Two-photon Rabi model with a Kerr term: can a converged truncation be trusted?

A doublet (σz = ±1, σ₊ = σ₋† = |↑⟩⟨↓|) couples to an untruncated oscillator a. In units of a's quantum,
H = a†a + 10σz + 0.001a†²a² + 0.55(a² + a†²)(σ₊ + σ₋).
Among the states that H connects to |0,↓⟩ (no quanta), the lowest level seems to settle when a few are kept. Is that plateau the sector's ground energy?

Bounds are rounded outwards (lower ones down, upper ones up). Gaps and percentages come from the printed numbers, and the percentage for the plateau is rounded up.

a²σ₊ annihilates |0,↓⟩, and a†²σ₊ and a†²σ₋ alternately generate |0,↓⟩, |2,↑⟩, |4,↓⟩, |6,↑⟩, |8,↓⟩, …. In this chain d(n) = ⟨n|H|n⟩ and β(n) = ⟨n−1|H|n⟩², counting sites from 0.
|4j,↓⟩: d(2j) = 4j − 10 + 0.001(4j)(4j−1) = 0.016j² + 3.996j − 10, β(2j) = 0.3025(4j)(4j−1).
|4j+2,↑⟩: d(2j+1) = (4j+2) + 10 + 0.001(4j+2)(4j+1) = 0.016j² + 4.012j + 12.002, β(2j+1) = 0.3025(4j+2)(4j+1).
Thus d = −10, 12.002, −5.988, 16.03, −1.944, 20.09, 2.132, 24.182, … and β = 0, 0.605, 3.63, 9.075, 16.94, 27.225, 39.93, 55.055, ….

Cut after sites 1, 2, 3, 4, 6 and 8, the chain gives the upper bounds −10.02746322, −10.02862922, −10.02874427, −10.02875542, −10.02875720 and −10.02875725.

Further along, a flat wave of alternating sign has about this energy:
n | (d(n) + d(n+1))/2 | β(n+1) | β(n+2) | mean d minus both √β
2 | 5.021 | 9.075 | 16.94 | −2.11
4 | 9.073 | 27.225 | 39.93 | −2.46
10 | 21.421 | 139.755 | 166.98 | −3.32
20 | 42.641 | 520.905 | 572.33 | −4.11
40 | 87.481 | 2009.205 | 2109.03 | −3.27
100 | 241.201 | 12282.105 | 12527.13 | 18.5
200 | 561.401 | 48763.605 | 49250.63 | 119
400 | 1441.801 | 194326.605 | 195297.63 | 559

For any weight q > 0, a link can lower the energy by at most qψ(n)² + (β/q)ψ(n−1)², by a completed square. So H ≥ diag R, with R(n) = d(n) − q(n) − β(n+1)/q(n+1) and q(0) = 0. The weights q(2j) = 0.5(4j) and q(2j+1) = 0.625(4j+2) give
R(2j) = 0.016j² + 3.996j − 10 − 0.5(4j) − 0.484(4j+1) = 0.016j² + 0.06j − 10.484,
R(2j+1) = 0.016j² + 4.012j + 12.002 − 0.625(4j+2) − 0.605(4j+3) = 0.016j² − 0.908j + 8.937.
So the lowest energy is E ≥ R(0) = −10.484.

Now keep up to 8 sites exact. Beyond site 7, R(n) ≥ R(8) = −9.988 ≥ x = −10.02877, so there the pivots of H − x, eliminated inwards by p(n) = d(n) − x − β(n+1)/p(n+1), are at least q(n). From q(8) = 8, rounding down:
p(7): 34.21077 − 72.6/8 → 25.13577
p(6): 12.16077 − 55.055/25.13577 → 9.97046
p(5): 30.11877 − 39.93/9.97046 → 26.11393
p(4): 8.08477 − 27.225/26.11393 → 7.04222
p(3): 26.05877 − 16.94/7.04222 → 23.65327
p(2): 4.04077 − 9.075/23.65327 → 3.6571
p(1): 22.03077 − 3.63/3.6571 → 21.03818
p(0): 0.02877 − 0.605/21.03818 → 0.00001
All are positive, so E ≥ −10.02877. Each row below is a separate certificate, whose pivots keep more digits than the worked ones. With S = d(0) − E ≈ 0.0288:
last site kept | lower (pivots) | upper (chain cut there) | gap/S | time
1 | −10.41 (tail) | −10.02 | 14 | 4 ms
2 | −10.30 (tail) | −10.02 | 9.7 | 3 ms
3 | −10.30 (tail) | −10.02 | 9.7 | 4 ms
4 | −10.16 (tail) | −10.02 | 4.9 | 4 ms
6 | −10.02875753 | −10.02875720 | 1.1e-5 | 4 ms
7 | −10.028757262 | −10.028757243 | 6.6e-7 | 3 ms
(tail): set by the least R further out.

So the plateau is the lowest level, to within 0.00005% of S. The last trial state peaks on site 0, |0,↓⟩, with ⟨a†a⟩ ≈ 0.00426 and ⟨σz⟩ ≈ −0.997 (uncertified). The first bound is short by 1581% of S.